Local energies of the spin-(3/2, 1) Heisenberg bond-alternating chain with a staggered field along z

Each cell n ∈ ℤ has spins aₙ and bₙ of lengths 3/2 and 1 (ħ = 1), and

H = Σₙ [−aₙ·bₙ + 0.75 bₙ·aₙ₊₁ + 0.1 aᶻₙ − 0.1 bᶻₙ].

Bound the ground-state energy per cell, e, by Barta's inequality with Jastrow functions.

Bounds are rounded outwards (lower ones down, upper ones and ⟨H⟩ up). Gaps come from the printed bounds.

Turning a₁, b₁, a₃, b₃, … by π about z leaves no positive off-diagonal element. The ground state is then nonnegative, so for any ψ > 0, e is an average of the local energy Hψ/ψ per cell over configurations, and at least its minimum. For spins of length s and z component m, put ψ = φ Π √binomial(2s, s + m). A step from m to m ± 1 then contributes s ∓ m in place of a square root. A pattern lists the sites in the order a₁, b₁, a₂, … and repeats. In patterns, +, 0 and − are m = 1, 0 and −1. Single and double arrows are m = ±½ and ±3/2.

For φ = 1 the local energy is −0.325 on ⇑+, −2.475 on ⇑0, −4.625 on ⇑−, −1.925 on ↑+, −3.525 on ↓+ and −5.125 on ⇓+, and a search of all patterns finds nothing lower than −5.125.

For φ = Πₙ u^((aᶻₙ)²) v^((bᶻₙ)²), lowering aᶻₙ and raising bᶻₙ multiplies φ by u^(−2aᶻₙ + 1) v^(2bᶻₙ + 1); lowering bᶻₙ and raising aᶻₙ₊₁, by u^(2aᶻₙ₊₁ + 1) v^(−2bᶻₙ + 1) (with the values before the move).

pattern | local energy | at u = 5/4, v = 6/5
⇑+ | −0.325 | −0.3250
⇑0 | 0.15 − 2.625u⁻²v | −1.8660
⇑− | 0.625 − 5.25u⁻²v⁻¹ | −2.1750
↑+ | −0.175 − 1.75u²v⁻¹ | −2.4536
↑0 | 0.05 − 1.75v − 0.875u²v | −3.6906
↓0 | −0.05 − 1.75v − 0.875u²v | −3.7906
⇑+⇓− | −2.625 − 2.25u⁻²v⁻¹ | −3.8250
↑+⇓− | −1.8 − 1.125u⁻²v⁻¹ − 0.75v⁻¹ − 0.5u²v⁻¹ | −3.6760
↑0↓− | −0.3875 − 0.75v⁻¹ − 0.875v − 0.5u²v⁻¹ − 0.4375u²v | −3.5339

Each piece of the local energy depends on at most two consecutive spins, so a configuration is a path through overlapping words, and the lowest is a cycle. The table shows a few, including the lowest from a search of them all, the pattern ⇑+⇓−, so e ≥ −3.825.

A matrix-product state of bond dimension 32 gives e ≤ −2.986. Each row below optimizes one factor for every product of z components of its type, but for the conserved total, whose factor affects only ⟨H⟩ and is tuned for that. Distances count places in the order above. The factors printed above were simplified, so a row of the same type can do better. A gap is the distance to −2.986 as a fraction of |e| ≈ 2.986.

products | factors | e ≥ | gap | some lowest patterns | ⟨H⟩ in ψ | time without ⟨H⟩
one site, degree ≤ 2 | 3 | −3.763 | 26% | ↓0, ⇑+⇓−, ↑+⇓− | −2.371 | 0.03 s
pairs, distance ≤ 1 | 5 | −3.219 | 7.8% | ⇑+⇓−, ⇑0↓−, ↑+⇓0 | −2.757 | 0.04 s
pairs, distance ≤ 2 | 7 | −3.219 | 7.8% | ⇑+⇓−, ⇑0↓−, ↑+⇓0 | −2.810 | 0.05 s
pairs, distance ≤ 3 | 9 | −3.164 | 6.0% | ⇑+⇓−, ↑0↓0, ↑+↑−↓0 | not computed | 0.6 s
degree ≤ 4, distance ≤ 1 | 14 | −3.181 | 6.5% | ⇑+⇓−, ⇑0↓−, ⇑−↓0 | −2.787 | 0.1 s

So local energies and that state give −3.164 ≤ e ≤ −2.986. The lower bound comes from the optimized factors of the row “pairs, distance ≤ 3”, by a separate certificate that is not printed. For comparison, locally translation-invariant density matrices on five spins give e ≥ −3.053 (0.8 s), a gap of 0.067, which is 2.7 times narrower than the 0.178 of local energies. Altogether, with those density matrices, −3.053 ≤ e ≤ −2.986.